8 particles with the Riesz repulsion 1/r⁶ in a periodic 2D cell

8 identical classical particles lie in a periodic cell of area 8, which is a 1 : √3 rectangle. They and their images interact by v(r) = 1/r⁶. Enclose e₀, the least value of the energy per particle e.

Bounds, including the one on the difference from the infinite crystal, are rounded outwards (lower ones down, upper ones up). Gaps come from the printed bounds.

The edges are 2.149, 3.722, and the wave exp(2πik·x) with indices (n₁ n₂) has k² = q/13.856, where q = 3n₁² + n₂². Take Ewald's split v = s + w with s = ∫ exp(−τr²) τ² dτ/Γ(3) over τ > π, and let a hat denote the Fourier transform. Then e = b + ½ Σ s(r) + ½ Σ m ŵ(k). The first sum is over a particle's partners and images, averaged over particles, and the second over k ≠ 0, with m = |Σ exp(2πik·x)|²/64. The constant is b = [ŵ(0) − w(0)]/2 = 1.2919282. Both sums are nonnegative, so e₀ ≥ 1.291.

A Bravais lattice fits if its reciprocal basis has integer indices with determinant ±8. The best found are:
basis | q | first three r (partners) | ½ Σ s | ½ Σ m ŵ | e, at most
(2 2) (0 4) | 16, 16 | 1.075 (6), 1.861 (6), 2.149 (6) | 0.5805543 | 0.1981458 | 2.0706283
(2 1) (0 4) | 13, 16 | 0.969 (2), 1.075 (2), 1.231 (2) | 0.763 | 0.232 | 2.287
(2 0) (1 4) | 12, 19 | 0.931 (2), 1.171 (4), 1.762 (4) | 0.905 | 0.254 | 2.451
(1 3) (2 −2) | 12, 16 | 0.931 (2), 1.075 (2), 1.422 (4) | 0.9574 | 0.2655 | 2.515
None of 304 numerical descents beats the first.

Following Delsarte and Yudin, move a function g(x) = Σ g_k cos(2πk·x)/8 from the first sum to the second. Both stay nonnegative if g lies below s summed over images and g_k ≥ −ŵ(k), and the bound rises by [g₀ − g(0)]/2. Linear programs find g, and Taylor bounds on boxes prove the inequality. Gaps are relative to the 0.779 between b and the upper bound. Unused waves have g_k = 0, so their ½ Σ m ŵ is dropped, which is listed for the best trial on the same scale. The relaxed (dual) optimum can give an unused wave an impossible m ≤ −0.002, and the first with k² < 5.5 is named.
q up to | waves | lower bound | gap | dropped | violated | seconds
4 | 10 | 1.617 | 58% | 25% | m(1 2) = −0.33 | 0.2
9 | 16 | 1.871 | 26% | 25% | m(2 0) = −0.36 | 0.2
13 | 26 | 1.872 | 25% | 25% | – | 0.05
31 | 60 | 2.0705621 | 0.0085% | under 0.1% | – | 0.4 (second of two passes)
43 | 78 | 2.0705624 | 0.0085% | under 0.1% | – | 0.07
67 | 124 | 2.0706269 | 0.00018% | under 0.1% | – | 0.09 (second of two passes)
So 2.0706269 ≤ e₀ ≤ 2.0706283. The smallest gaps also reflect the solver's tolerance, which tightens from row to row.

Some waves of the best certificate, with m averaged over those related by symmetry (uncertified; 0 means zero within the solvers' tolerance):
indices | number | q | k | ŵ | ŵ + g_k | m, relaxed | m, trial
(0 1) | 2 | 1 | 0.269 | 5.22 | 9.05 | 0 | 0
(1 0) | 2 | 3 | 0.465 | 2.65 | 4.70 | 0 | 0
(0 2) | 2 | 4 | 0.537 | 1.93 | 3.31 | 0 | 0
(1 1) | 4 | 4 | 0.537 | 1.93 | 3.37 | 0 | 0
(1 2) | 4 | 7 | 0.711 | 0.787 | 1.09 | 0 | 0
(0 3) | 2 | 9 | 0.806 | 0.444 | 0.323 | 0 | 0
(1 3) | 4 | 12 | 0.931 | 0.193 | 0.00087 | 0 | 0
(2 0) | 2 | 12 | 0.931 | 0.193 | 0.0033 | 0 | 0
(2 1) | 4 | 13 | 0.969 | 0.147 | 0.00055 | 0 | 0
(0 4) | 2 | 16 | 1.075 | 0.0660 | 0 | 1 | 1
(2 2) | 4 | 16 | 1.075 | 0.0660 | 0 | 1 | 1
(1 4) | 4 | 19 | 1.171 | 0.0300 | 0.00082 | 0 | 0
(2 3) | 4 | 21 | 1.231 | 0.0179 | 0.00037 | 0 | 0

The infinite triangular crystal has e = 2.0706283. The trial matches that, and nothing in this cell is more than 1.4×10⁻⁶ lower.